Young-diagram inequalities for an SU(4) strip with three sites, one square and one pendant site per cell

For each n ∈ ℤ, the sites aₙ, bₙ and cₙ have four states (colours), P swaps two sites, and

H = Σₙ [P(aₙ, bₙ) + P(aₙ, cₙ) + P(cₙ, aₙ₊₂) + P(cₙ, cₙ₊₁)].

Bound the ground-state energy per cell, e, in exact rationals.

Bounds are rounded outwards (lower ones down, upper ones up), but values after ≈ are rounded to the nearest. The gap and percentages come from the printed bounds.

Averaged over n, let x = ⟨P(aₙ, bₙ)⟩, y = ⟨P(aₙ, cₙ) + P(cₙ, aₙ₊₂)⟩/2 and z = ⟨P(cₙ, cₙ₊₁)⟩, so that e = x + 2y + z. A block here is two groups of sites, with one coupling inside each and one between them. The sum P(A) of all swaps in a group equals Σ(column − row) over the boxes of its Young diagram, which has at most four rows and is written by row lengths. The swaps across are P(A; B) = P(A ∪ B) − P(A) − P(B), and α⊗β → γ gives the diagrams of A, B and A ∪ B. A block's lowest level, averaged over its images under the lattice's symmetries, is a linear inequality on the means, and a linear program combines these.

Single bonds give x ≥ −1, y ≥ −1 and z ≥ −1, so e ≥ −1 − 2 − 1 = −4. Such blocks of three or four gain nothing in x, y and z alone.

Blocks of five sites:
- P(c₁, a₂, c₃, a₄; c₂) is least for [211]⊗[1] → [2111], at −5 + 2 = −3, so y + z ≥ −3/2 (the last optimum had −2).
Then e = x + y + (y + z) ≥ −1 − 1 − 3/2 = −7/2 = −3.5. An optimal point is x = −1, y = −1, z = −1/2. Such blocks of six gain nothing in x, y and z alone.

Bring in the uncoupled p = ⟨P(bₙ, cₙ) + P(cₙ, bₙ₊₂)⟩/2, which must cancel in the end:
- 2P(b₁, c₁; a₁) − P(b₁, c₁) is least for [11]⊗[1] → [111], at 2(−3 + 1) − (−1) = −3, tied with [2]⊗[1] → [21], so 2x + 2y − p ≥ −3.
- P(c₁, a₂, b₂, c₃, a₄; c₂) is least for [221]⊗[1] → [2211], at −5 + 2 = −3, tied with [311]⊗[1] → [3111], so 2y + 2z + p ≥ −3.
Then e = (1/2)(2x + 2y − p) + (1/2)(2y + 2z + p) ≥ −3/2 − 3/2 = −3. An optimal point is x = −1, y = −3/4, z = −1/2, p = −1/2.

All two-group blocks of up to six among nine consecutive sites (ordered a₁, b₁, c₁, a₂, …), with 18 unknowns, stay at −3. The uncoupled p was picked with hindsight, by trying subsets of the means in this program's certificate.

From above, take products of antisymmetrized blocks. A swap is −1 inside one, and between blocks its mean is the chance of equal colours. Periods of 1, 2, 3 and 4 cells were searched.
- Single sites, repeated every two cells: give colour 1 to a₁, a₂, colour 2 to b₁, c₁, b₂ and colour 3 to c₂. Then x = 0, y = 0 and z = 0, so e ≤ 0.
- Pairs, repeated every two cells: antisymmetrize a₁b₁ in colours {1, 2}, c₁c₂ in colours {3, 4} and a₂b₂ in colours {1, 2}. Then x = −1, y = 0 and z = (−1 + 1/2)/2 = −1/4, so e ≤ −5/4 = −1.25.
- Up to four sites, repeated every three cells: antisymmetrize a₁b₁c₁ in colours {1, 2, 3}, a₂b₂c₂ in colours {1, 2, 4} and a₃b₃c₃ in colours {1, 3, 4}. Then x = −1, y = (−3×1 + 3×2/9)/6 = −7/18 and z = 2/9, so e ≤ −14/9 ≈ −1.5556.

Numerically, weighted clusters of 8 sites certify e ≥ −2.982 (0.8 s for the best cluster tried), and a matrix-product state of bond dimension 32 certifies e ≤ −2.248 (14 s). The gap between the rational bounds −3 and −14/9 is 1.44, about 44% of the best upper bound's depth below the infinite-temperature energy of 1.

The matrix-product state has x = −0.923, y = −0.473, z = −0.380 and p = −0.219 (uncertified).

With coupling J on the z bonds, e = x + 2y + Jz. Leaving out the uncoupled pairs, the inequalities above give:

J | optimal x, y, z | e ≥
0 to 2 | −1, −1, −1/2 | −3 − (1/2)J
2 to 4 | −1, −1/2, −1 | −2 − J